Free energy of a spin-1 Heisenberg cluster of seven sites

Quantum spins a, b, c, d, e, f, g of size 1 have H = ΣJ S·S′ = −(a·b + a·f + b·c + c·d + d·e + e·f) + a·g + d·g + e·g + f·g. With ħ and Boltzmann's constant 1, bound F = −T ln Z at T = 3.

Bounds are rounded outwards (lower ones down, upper ones up), and the gaps between them come from the printed numbers.

There are 3⁷ = 2187 states. With X = S(S + 1) = 2, the means mₙ of Hⁿ over them are m₁ = 0, m₂ = ΣJ²XX′/3 = (6×2² + 4×2²)/3 = 40/3 and, with three triangles, afg, deg and efg, m₃ = (2/3)ΣΠ(JX) − ΣJ³XX′/6 = (2/3)(−3×8) − (−8)/6 = −44/3. Exact integer traces give the next ones as 4544/9, −42100/27, 271624/9, −4244380/27.

Adding angular momenta, −b·(a + c) ≥ −2, −f·(a + e) ≥ −2, g·(a + d + e + f) ≥ −5 and −d·(c + e) ≥ −2, so H ≥ −11. Likewise −b·(a + c) ≤ 3, −f·(a + e) ≤ 3, g·(a + d + e + f) ≤ 4 and −d·(c + e) ≤ 3, so H ≤ 13.

Z/2187 is the mean over the spectrum of φ(x) = exp(−(1/3)x), whose derivatives alternate in sign. A Gauss, Radau or Lobatto rule replaces the spectrum by a few weighted nodes with the same first K moments. It fixes none, one or both of those two ends as nodes, and the others are the roots of an orthogonal polynomial. By Hermite's remainder it overestimates Z if it has a node at −11, and otherwise underestimates it.
K = 2: Radau gives (40/403) φ(−11) + (363/403) φ(40/33) ≈ 3.883 + 0.601, so F ≥ −27.573.
   Radau gives (507/547) φ(−40/39) + (40/547) φ(13) ≈ 1.30466 + 0.00096, so F ≤ −23.870.
K = 3: Lobatto gives 0.06434 φ(−11) + 0.9034 φ(124/389) + 0.03229 φ(13) ≈ 2.517 + 0.812 + 0.0004, so F ≥ −26.680.
   Gauss, from the roots of 30x² + 33x − 400, gives 0.4255 φ(−4.243) + 0.5745 φ(3.143) ≈ 1.750 + 0.202, so F ≤ −25.077.
K = 4: Radau, from the roots of 8601x² − 13629x − 86692, gives 0.02535 φ(−11) + 0.5627 φ(−2.480) + 0.4119 φ(4.064) ≈ 0.992 + 1.286 + 0.106, so F ≥ −25.678.
   Radau, from the roots of 15297x² + 44115x − 175972, gives 0.31807 φ(−5.1274) + 0.67255 φ(2.2436) + 0.009383 φ(13) ≈ 1.7571 + 0.3184 + 0.0001, so F ≤ −25.261.
K = 5: Lobatto, from the roots of 178455x² − 4492x − 1887408, gives 0.01914 φ(−11) + 0.4660 φ(−3.240) + 0.5108 φ(3.265) + 0.004039 φ(13) ≈ 0.749 + 1.372 + 0.172 + 5×10⁻⁵, so F ≥ −25.561.
   Gauss, from the roots of x³ + 2.59930x² − 35.0074x − 19.9907, gives 0.131407 φ(−7.12110) + 0.6170 φ(−0.5532) + 0.25164 φ(5.0750) ≈ 1.4109 + 0.7419 + 0.0464, so F ≤ −25.435.
K = 6: Radau, from the roots of x³ − 1.52673x² − 28.4694x + 21.5968, gives 0.01137 φ(−11) + 0.24753 φ(−5.0125) + 0.57981 φ(0.74339) + 0.1613 φ(5.796) ≈ 0.4448 + 1.3160 + 0.4526 + 0.0234, so F ≥ −25.486.
   Radau, from the roots of x³ + 4.811072x² − 28.62892x − 45.43422, gives 0.0945438 φ(−7.74897) + 0.560602 φ(−1.3632) + 0.343293 φ(4.3011) + 0.00156096 φ(13) ≈ 1.2514 + 0.8831 + 0.0818 + 2×10⁻⁵, so F ≤ −25.458.

Twenty traces took 4 s. Gaps are relative to −T ln 2187 − F, which is 2.40 at the last row's midpoint, and K = 11 is skipped.
K | F ≥ | F ≤ | gap
6 | −25.486 | −25.458 | 1.2%
7 | −25.4789 | −25.4728 | 0.25%
8 | −25.4756 | −25.4744 | 0.050%
9 | −25.47532 | −25.47512 | 0.0083%
10 | −25.475215 | −25.475184 | 0.0013%
12 | −25.47520493 | −25.47520438 | 2.3×10⁻⁵%
For the lower bound at K = 6, the bond-by-bond floor −14 gives −25.503, and the floor −10.92 from a certified diagonalization gives −25.486.

The susceptibility has χT = tr M²e^(−H/T)/Z, with M = ΣSᶻ. The same rules bound that trace, on the spectrum weighted by M², and it is divided by the opposite bound on Z. The mean of M² over all states is ΣX/3 = 14/3, that of M²H is (2/9)ΣJXX′ = −16/9, and higher powers of H give 1688/27, −4552/27, 217640/81, −3661592/243. With K = 12:
T | F ≥ | F ≤ | χT ≥ | χT ≤
12 | −92.856 | −92.855 | 4.819 | 4.820
6 | −47.313 | −47.312 | 4.994 | 4.995
3 | −25.476 | −25.475 | 5.499 | 5.500
3/2 | −16.153 | −16.152 | 7.021 | 7.025
3/4 | −12.95 | −12.90 | 8.73 | 9.36